Ground-space overlaps and the gap of a qutrit chain with a matrix-product ground state

On an infinite chain with the states |0⟩, |1⟩, |2⟩, Ω has amplitudes ⋯A(s₁)A(s₂)⋯, where
A(0) = [[2,−2], [−1,−1]]
A(1) = [[1,0], [−1,2]]
A(2) = [[1,0], [2,1]]
In H = Σhᵢ, each h projects 2 adjacent sites on the kernel of their density matrix in Ω. Bound the bulk gap Δ.

All bounds are rounded outwards (lower ones down, upper ones up). Percentages come from the printed bounds.

The entries of A(s₁)A(s₂) give the 2-site states that occur in Ω:
(1,1): 6|00⟩ + 4|01⟩ − 2|02⟩ + 2|10⟩ + |11⟩ + |12⟩ + 2|20⟩ + |21⟩ + |22⟩
(1,2): −2|00⟩ − 4|01⟩ − 2|02⟩ − 2|10⟩ − 2|20⟩
(2,1): −|00⟩ − 3|02⟩ − 4|10⟩ − 3|11⟩ + 3|12⟩ + 3|20⟩ + |21⟩ + 4|22⟩
(2,2): 3|00⟩ − 2|01⟩ − |02⟩ + 4|11⟩ + 2|12⟩ − 5|20⟩ + 2|21⟩ + |22⟩
They span 4 of 9 dimensions. Products of length 2 span all 2×2 matrices and 3 sites have exactly 4 zero-energy states. So on any longer stretch those differ only by their end indices, and Ω is the infinite chain's only one.

Lower bounds. Let εₘ be the least nonzero level of m consecutive terms with open ends. Terms more than 1 apart commute, so their products are ≥ 0, and ‖h‖ ≤ 1. Squaring the block and adding its translates, as Knabe did, then gives Δ ≥ (mεₘ − 1)/(m − 1), which no length below makes positive. A semidefinite program also finds a γ for which H² − γH splits into positive m-term pieces and positive distant products, so Δ ≥ γ.
m | largest matrix | εₘ ≥ | unknowns in the program | γ | seconds
2 | 27 | 0.1506 | 15 | 0.00917 | 0.02
3 | 81 | 0.1000 | 276 | 0.0248 | 0.1
4 | 243 | 0.0739 | 3003 | 0.0271 | 8
5 | 729 | 0.0597 | – | not run | 0.4

The transfer map E(X) = ΣA(s)XA(s)ᵀ is [[6,−4,−4,4], [−1,1,2,2], [−1,2,1,2], [6,1,1,6]] on X₁₁,X₁₂,X₂₁,X₂₂. From (x + 2)(x + 1)(x − 7)(x − 10) = 0 its top eigenvalue is λ = 10, with left eigenvector L = [[2,−1], [−1,1]] and right R = [[3,1], [1,5]]. The next in modulus is 7, so the correlation length is 2.80.

Inner products of n-site ground states are entries of Eⁿ:
E²: [[68,−32,−32,32], [3,11,10,14], [3,10,11,14], [70,−15,−15,64]]
E³: [[664,−336,−336,336], [81,33,34,138], [81,34,33,138], [834,−261,−261,604]]
E⁴: [[6672,−3328,−3328,3328], [1247,−85,−86,1286], [1247,−86,−85,1286], [9150,−3515,−3515,5916]]
E⁵: [[66656,−33344,−33344,33344], [15369,−3959,−3958,12362], [15369,−3958,−3959,12362], [97426,−41229,−41229,58036]]
They fix δ = ‖G_XY G_YZ − G_XYZ‖, where G projects on the zero-energy states of adjacent stretches X, Y, Z. Following Fannes, Nachtergaele and Werner, cover the chain by blocks XY of m terms, s = |X| = |Z| sites apart. Each is at least εₘ(1 − G), and those projectors add up to an operator with gap at least 1 − 2δ. Averaging over the s placements gives Δ ≥ (s/m)εₘ(1 − 2δ):
2+1+2 sites: δ ≤ 0.879, no bound
2+2+2 sites: δ ≤ 0.515, no bound
3+2+3 sites: δ ≤ 0.568, no bound
3+3+3 sites: δ ≤ 0.423, Δ ≥ (3/5)·0.0597·0.154 ≥ 0.00551
Nachtergaele's martingale method instead sorts an excitation by the leftmost site Z at which it leaves the ground space. If YZ has n sites and m terms, X is infinite and δ√n < 1, then Δ ≥ εₘ(1 − δ√n)²/m:
∞+2+1 sites: δ ≤ 0.469, δ√3 ≤ 0.813, Δ ≥ 0.1506·0.187²/2 ≥ 0.00263
∞+3+1 sites: δ ≤ 0.34, δ√4 ≤ 0.68, Δ ≥ 0.1000·0.32²/3 ≥ 0.00341
∞+4+1 sites: δ ≤ 0.238, δ√5 ≤ 0.533, Δ ≥ 0.0739·0.467²/4 ≥ 0.00402
∞+5+1 sites: δ ≤ 0.171, δ√6 ≤ 0.419, Δ ≥ 0.0597·0.581²/5 ≥ 0.00403

One site has density matrix [[50,24,−2], [24,27,7], [−2,7,13]]/90. A single mode Σₓe^(ikx)(Oₓ − ⟨O⟩)Ω is orthogonal to Ω, so Δ is at most its energy f/S, where f and S are the Fourier sums over all x of ⟨O₀†HOₓ⟩ and of the connected Cₓ = ⟨O₀†Oₓ⟩. Cₓ and S come from unrounded values:
O | ⟨O⟩ | C₀, C₁, C₂ | f | k | S | Δ ≤
|0⟩⟨0| | 5/9 | 20/81, 127/4050, 0.0162 | 0.2905 + 0.02198 cos k | 0 | 0.4243 | 0.737
|0⟩⟨1| | 4/15 | 103/450, 14/225, 68/1125 | 0.167 − 0.0338 cos k | 0 | 0.745 | 0.179
|0⟩⟨2| | −1/45 | 583/4050, −29/4050, 43/4050 | 0.1194 − 0.02120 cos k | 0 | 0.1812 | 0.542
|1⟩⟨0| | 4/15 | 109/225, 14/225, 68/1125 | 0.66002 + (136/8445) cos k | 0 | 1.0003 | 0.676
|1⟩⟨1| | 3/10 | 21/100, 1/50, −1/250 | 0.336 + 0.0643 cos k | π/2 | 283/1300 | 1.55
|1⟩⟨2| | 7/90 | 0.138, 97/4050, 89/20250 | 0.1847 + 0.02422 cos k | 0 | 0.2222 | 0.941
|2⟩⟨0| | −1/45 | 0.555, −29/4050, 43/4050 | 0.553 + 0.0219 cos k | π | 0.587 | 0.905
|2⟩⟨1| | 7/90 | 0.294, 97/4050, 89/20250 | 0.2902 + 0.009172 cos k | 0 | 0.3777 | 0.793
|2⟩⟨2| | 13/90 | 0.124, 2/81, 41/2025 | 0.110 + 0.000556 cos k | 0 | 0.305 | 0.363
Optimizing a plane wave of one tensor that replaces the A's on 1, 2, 3, 4, 5 sites (8, 24, 72, 216, 648 parameters, 2 s) gives Δ ≤ 0.0355, 0.0351, 0.0348, 0.0347, 0.0346 at k = 0.

So 0.0271 ≤ Δ ≤ 0.0346, a width of 22% of the upper bound. Overlapping blocks reach 16% of the upper bound, and the martingale method 12%.